Two coupled potential curves

(a) A particle on the line with two internal states has H = −d²/dx² + [[V₁, C], [C, V₂]] (ħ²/2m = 1), with V₁ = 4x² + x, V₂ = x² − x + 2 and C = x/2. Enclose its lowest energy E₀.
(b) As in (a), with V₂ = x² − 4x + 2.

Bounds are rounded outwards (lower ones down, upper ones up). Gaps and percentages come from the rounded numbers as printed.

(a) Each channel obeys −d²/dx² ≥ W′ − W² with a W of its own. So with Uᵢ = Vᵢ + Wᵢ′ − Wᵢ², H ≥ E if U₁ > E and (U₁ − E)(U₂ − E) ≥ C² everywhere.

Take W₁ = W₂ = x/2, and E = 1/4. Then
  U₁ − E = 15x²/4 + x + 1/4 = (x + 1/2)² + 11x²/4
  U₂ − E = 3x²/4 − x + 9/4
  (U₁ − E)(U₂ − E) − C² = 45x⁴/16 − 3x³ + 59x²/8 + 2x + 9/16 = (45/16)x²(x − 8/15)² + (16/9)(x + 9/16)² + 1727x²/360
so E₀ ≥ 1/4 = 0.25.

Take W₁ = 19x/10 + 1/4 and W₂ = x − 1/2, and E = 9/5. Then
  U₁ − E = 39x²/100 + x/20 + 3/80 = (1/60)(x + 3/2)² + 28x²/75
  U₂ − E = 19/20
  (U₁ − E)(U₂ − E) − C² = 241x²/2000 + 19x/400 + 57/1600 = (19/1200)(x + 3/2)² + 157x²/1500
so E₀ ≥ 9/5 = 1.8.

Upper bound. Put exp(−a(x − bᵢ)²/2) in channel i, with overlap exp(−a(b₁ − b₂)²/4). For a = 2, b₁ = −1/8 and b₂ = 1, the channels' energies are 1 + 1 − 1/16 = 31/16 and 1 + 1/4 + 2 = 13/4, and their coupling is 7e^(−81/128)/32. So E₀ ≤ 83/32 − √((21/32)² + 49e^(−81/64)/1024) < 1.928.

So 1.800 ≤ E₀ ≤ 1.928, a gap of 6.5% of the height above the lower adiabatic curve's minimum (1.98). Numerically (uncertified) E₀ ≈ 1.9180. On the same scale the lower bounds 0.250 and 1.800 miss it by 84% and 6.0%, and the upper by 0.51%.

(b) Take W₁ = W₂ = 3x/4 − 5/4, and E = −3/2. Then
  U₁ − E = 55x²/16 + 23x/8 + 11/16 = (55/16)(x + 23/55)² + 19/220
  U₂ − E = 7x²/16 − 17x/8 + 43/16
  (U₁ − E)(U₂ − E) − C² = 385x⁴/256 − 387x³/64 + 407x²/128 + 401x/64 + 473/256 = (385/256)(x² − 774x/385 − 1)² + (49/1408)(x + 22/7)² + 3667x²/49280
so E₀ ≥ −3/2 = −1.5.

Take W₁ = 0 and W₂ = x − 2, and E = −13/12. Then
  U₁ − E = 4x² + x + 13/12 = 4(x + 1/8)² + 49/48
  U₂ − E = 1/12
  (U₁ − E)(U₂ − E) − C² = x²/12 + x/12 + 13/144 = (1/12)(x + 1/2)² + 5/72
so E₀ ≥ −13/12 > −1.08334.

For a = 1, b₁ = 3/2 and b₂ = 2, the channels' energies are 1/2 + 2 + 21/2 = 13 and 1/2 + 1/2 − 2 = −1, and their coupling is 7e^(−1/16)/8. So E₀ ≤ 6 − √(7² + 49e^(−1/8)/64) < −1.04809.

So −1.08334 ≤ E₀ ≤ −1.04809, a gap of 3.5% of the height above the lower adiabatic curve's minimum (1.00). Numerically (uncertified) E₀ ≈ −1.048795. On the same scale the lower bounds −1.50000 and −1.08334 miss it by 45% and 3.5%, and the upper by 0.071%.